A trapped atom with Weyl spin–orbit coupling

A spin-½ particle in three continuum dimensions has H = ½p² + ½r² + ½σ·p + ½σ·L, with Pauli matrices σ and ħ = m = 1. Enclose E, the lowest level of total angular momentum J = 5/2.

Bounds, including intermediate ones, are rounded outwards (lower ones down, upper ones up). Relative gaps and percentages come from the printed numbers.

The oscillator states (n, ℓ) in this sector have ℓ = 2 or 3, and energy 2n + ℓ + 3/2. On them σ·L = 2 and −4. The term in σ·p joins (n, 2) to (n, 3), with the squared element 0.25(n + 7/2), and (n, 3) to (n + 1, 2), with 0.25(n + 1). The sector is a chain with energies aᵢ and bonds bᵢ from i to i + 1:
i | n, ℓ | aᵢ | bᵢ²
0 | 0, 2 | 4.5 | 0.875
1 | 0, 3 | 2.5 | 0.25
2 | 1, 2 | 6.5 | 1.125
3 | 1, 3 | 4.5 | 0.5
4 | 2, 2 | 8.5 | 1.375
5 | 2, 3 | 6.5 | 0.75
6 | 3, 2 | 10.5 | 1.625
7 | 3, 3 | 8.5 | 1

Cutting the chain gives upper bounds. For lower bounds, Cauchy–Schwarz trades each bond b of the tail for shifts −w and −b²/w of its two sites. If the tail then stays above ε, there are at most as many levels below ε as negative pivots dᵢ = aᵢ − ε − bᵢ²/dᵢ₊₁.

Keep 3 sites, with w alternating between 0.51 and 0.13 from b₂ on. Site 3 becomes 4.5 − 0.13 − 1.125/0.51 ≥ 2.1641, and site 4 becomes 8.5 − 0.51 − 0.5/0.13 ≥ 4.1438. Every two sites these rise by 1.5 and 0.077. At ε = 2.0752:
  d₂ = 4.4248 − 0.51 ≈ 3.915
  d₁ = 0.4248 − 0.25/3.915 ≈ 0.36094
  d₀ = 2.4248 − 0.875/0.36094 ≈ 0.00057
With no negative pivots, E ≥ 2.0752. The plain cut at ε = 2.0817 has
  d₂ = 4.4183
  d₁ = 0.4183 − 0.25/4.4183 ≈ 0.361717
  d₀ = 2.4183 − 0.875/0.361717 ≈ −0.00072
With one negative pivot, E ≤ 2.0817.

Keep 6 sites, with w alternating between 0.13 and 0.26 from b₅ on. Site 6 becomes 10.5 − 0.26 − 0.75/0.13 ≥ 4.47076923, and site 7 becomes 8.5 − 0.13 − 1.625/0.26 ≥ 2.12000000. Every two sites these rise by 0.077 and 1.0. At ε = 2.07568629:
  d₅ = 4.42431371 − 0.13 ≈ 4.29431
  d₄ = 6.42431371 − 1.375/4.29431 ≈ 6.104123
  d₃ = 2.42431371 − 0.5/6.104123 ≈ 2.34240186
  d₂ = 4.42431371 − 1.125/2.34240186 ≈ 3.944037452
  d₁ = 0.42431371 − 0.25/3.944037452 ≈ 0.36092688798
  d₀ = 2.42431371 − 0.875/0.36092688798 ≈ 0.0000000079
With no negative pivots, E ≥ 2.07568629. The plain cut at ε = 2.07568665 has
  d₅ = 4.42431335
  d₄ = 6.42431335 − 1.375/4.42431335 ≈ 6.113530661
  d₃ = 2.42431335 − 0.5/6.113530661 ≈ 2.34252754933
  d₂ = 4.42431335 − 1.125/2.34252754933 ≈ 3.9440628615
  d₁ = 0.42431335 − 0.25/3.9440628615 ≈ 0.36092693635
  d₀ = 2.42431335 − 0.875/0.36092693635 ≈ −0.000000027
With one negative pivot, E ≤ 2.07568665.

In exact arithmetic, with gaps relative to the oscillator energy 1:
sites | first w | lower | upper | relative gap | seconds
1 | 2.5 | 1.9 | 4.6 | 2.7 | 0.03
2 | 0.13 | 2.01 | 2.14 | 0.13 | 0.03
3 | 0.51 | 2.0752 | 2.0817 | 0.0065 | 0.04
4 | 0.13 | 2.07554 | 2.07591 | 3.7e-4 | 0.03
5 | 0.33 | 2.075685 | 2.075698 | 1.3e-5 | 0.04
6 | 0.13 | 2.07568629 | 2.07568665 | 3.6e-7 | 0.04
8 | 0.13 | 2.07568639768 | 2.07568639786 | 1.8e-10 | 0.04

The eigenstate's weights on sites 0 to 5 are about 0.1274, 0.8559, 0.0138, 0.0028, 3.8e-5 and 2.8e-6 (uncertified). Second-order perturbation theory from site 1 gives 2.5 − 0.875/2 − 0.25/4 ≈ 2.0000, which is below the best lower bound by 7.6% of 1.

The lowest level at four values of J:
J | without σ·p | lower | upper
1/2 | 1.5 | 0.83383 | 0.83384
3/2 | 2 | 1.50276 | 1.50277
5/2 | 2.5 | 2.07568 | 2.07569
7/2 | 3 | 2.61541 | 2.61542
Of these, J = 1/2 is the lowest.